Weighted Anderson clusters for the spin-(1, ½, ½) Heisenberg twisted AB₂ chain

Each cell n ∈ ℤ has spins aₙ, bₙ and cₙ of lengths 1, ½ and ½ (ħ = 1), and

H = Σₙ [aₙ·bₙ + cₙ·aₙ₊₁ + 1.5 (aₙ·cₙ + bₙ·aₙ₊₁)].

Bound the ground-state energy per cell, e, by sharing each coupling among its copies in a finite cluster, equally and then optimally.

Gaps and percentage ranges come from the printed, rounded bounds, and the ranges are rounded outwards (lower ends down, upper ends up).

If the translates of K add up to H, then e is at least K's lowest level. All bounds are verified and rounded outwards. On the consecutive sites a₁, b₁, c₁, a₂ (written a₁…a₂), equal shares give

K = a₁·b₁ + c₁·a₂ + (3/2) (a₁·c₁ + b₁·a₂).

For total spin 1, with a₁ + b₁ and a₁ + b₁ + c₁ of lengths (½, 0), (½, 1), (3/2, 1) or (3/2, 2), the matrix is [[−5/2, 3√2/4, 1, 0], [3√2/4, −3/4, −3√2/4, √10/4], [1, −3√2/4, −9/8, √5/8], [0, √10/4, √5/8, −5/8]]. The sectors of K begin at −(5 + √33)/4 ≈ −2.686 for total spin 0 (2 multiplets), −3.8054 for 1 (4), −1.25 for 2 (3) and 2.5 for 3 (1). The lowest is a root of 8λ³ + 30λ² − 3λ − 5. So e ≥ −3.806.

On a₁…a₃, equal shares give

K = (1/2) (a₁·b₁ + a₂·b₂ + c₁·a₂ + c₂·a₃) + (3/4) (a₁·c₁ + a₂·c₂ + b₁·a₂ + b₂·a₃).

The lowest sectors of K begin at −3.409 for total spin 0 (13 multiplets), −3.699 for 1 (30), −2.794 for 2 (29) and −1.491 for 3 (17). So e ≥ −3.699.

The lowest multiplet has ⟨a₁·b₁⟩ = −0.68 and ⟨a₂·b₂⟩ = −0.54; ⟨c₁·a₂⟩ = −0.54 and ⟨c₂·a₃⟩ = −0.68; ⟨a₁·c₁⟩ = −0.89 and ⟨a₂·c₂⟩ = −0.77; ⟨b₁·a₂⟩ = −0.77 and ⟨b₂·a₃⟩ = −0.89. To first order, moving part of a positive coupling to a copy with a higher mean raises the level. Optimizing and rounding gives

K = 0.4 a₁·b₁ + 0.6 a₂·b₂ + 0.6 c₁·a₂ + 0.4 c₂·a₃ + 0.4 a₁·c₁ + 1.1 a₂·c₂ + 1.1 b₁·a₂ + 0.4 b₂·a₃.

The lowest sectors of K begin at −3.457 for total spin 0, −3.6481 for 1, −3.027 for 2 and −2.160 for 3. So e ≥ −3.649.

Matrix-product states of bond dimension χ give e ≤ −3.052 (χ = 2), −3.501 (χ = 4), −3.567 (χ = 8) and −3.572 (χ = 16 to 48). For 10 of the 21 clusters tried, picked by their results, the table has the lower bound with equal shares, that level's total spin, and the bound with optimized shares. A gap is the distance to −3.572 as a fraction of |e| ≈ 3.572.

cluster | spins | states | equal shares | total spin | gap | optimized | gap | time
a₁…a₂ | 4 | 36 | −3.806 | 1 | 6.6% | −3.806 | 6.6% | 0.01 s
b₁…c₂ | 5 | 48 | −3.793 | 1 | 6.2% | −3.793 | 6.2% | 0.01 s
a₁…c₂ | 6 | 144 | −3.795 | 0 | 6.2% | −3.793 | 6.2% | 0.02 s
a₁…a₃ | 7 | 432 | −3.699 | 1 | 3.6% | −3.649 | 2.2% | 0.04 s
b₁…c₃ | 8 | 576 | −3.692 | 1 | 3.4% | −3.647 | 2.1% | 0.04 s
a₁…c₃ | 9 | 1728 | −3.686 | 0 | 3.2% | −3.646 | 2.1% | 0.2 s
b₁…b₄ | 10 | 3456 | −3.766 | ½ | 5.4% | −3.636 | 1.8% | 0.2 s
c₁…c₄ | 10 | 3456 | −3.766 | ½ | 5.4% | −3.636 | 1.8% | 0.2 s
a₁…a₄ | 10 | 5184 | −3.655 | 1 | 2.3% | −3.605 | 0.92% | 0.2 s
b₁…c₄ | 11 | 6912 | −3.650 | 1 | 2.2% | −3.605 | 0.92% | 0.2 s

So −3.605 ≤ e ≤ −3.572. The lower bound comes from the row b₁…c₄, whose shares are listed below. Optimized, a₁…a₃ already beats the −3.650 of eleven spins with equal shares. The cluster b₁…b₄, which cuts a₁·b₁, a₁·c₁ on the left and a₄·c₄, b₄·a₅ on the right, leaves an optimized gap of 0.064, which is 1.9 times the 0.033 of a₁…a₄, which cuts c₀·a₁, b₀·a₁ on the left and a₄·b₄, a₄·c₄ on the right. On a₁…c₃ optimizing gains 0.040. With the rest kept equal, reweighting aₙ·bₙ and cₙ·aₙ₊₁ alone recovers 29% of the unrounded gain; aₙ·cₙ and bₙ·aₙ₊₁ alone, 30% (separate gains need not add up).

On b₁…c₄, the rounded shares below, listed from left to right, prove e ≥ −3.605. At the optimum, some state of the lowest level gives all copies of a term one mean. The means are uncertified.

term | copies' means at equal shares | new shares | common mean at the optimum | trial state
aₙ·bₙ | −0.53, −0.57, −0.70 | 0.38, 0.48, 0.14 | −0.574 | −0.549
cₙ·aₙ₊₁ | −0.70, −0.57, −0.53 | 0.14, 0.48, 0.38 | −0.574 | −0.549
aₙ·cₙ | −0.76, −0.81, −0.87 | 0.49, 0.79, 0.22 | −0.819 | −0.825
bₙ·aₙ₊₁ | −0.87, −0.81, −0.76 | 0.22, 0.79, 0.49 | −0.819 | −0.825

The classical energy is −2.5, so fluctuations deepen it by 42.8 to 44.2%. Linear spin-wave theory gives −3.4406, above [−3.605, −3.572].

With coupling J on aₙ·cₙ and bₙ·aₙ₊₁, the cluster a₁…a₃ has these rounded best shares. The upper bounds use χ ≤ 16.

J | equal-share bound | shares of aₙ·bₙ | cₙ·aₙ₊₁ | aₙ·cₙ | bₙ·aₙ₊₁ | e ≥ | e ≤
0.375 | −2.163 | 0.2, 0.8 | 0.8, 0.2 | 0.2, 0.175 | 0.2, 0.175 | −2.143 | −2.120
0.75 | −2.571 | 0.25, 0.75 | 0.75, 0.25 | 0.25, 0.5 | 0.5, 0.25 | −2.536 | −2.476
2.25 | −5.005 | 0.5, 0.5 | 0.5, 0.5 | 0.5, 1.75 | 1.75, 0.5 | −4.949 | −4.884
3 | −6.389 | 0.5, 0.5 | 0.5, 0.5 | 0.5, 2.5 | 2.5, 0.5 | −6.334 | −6.284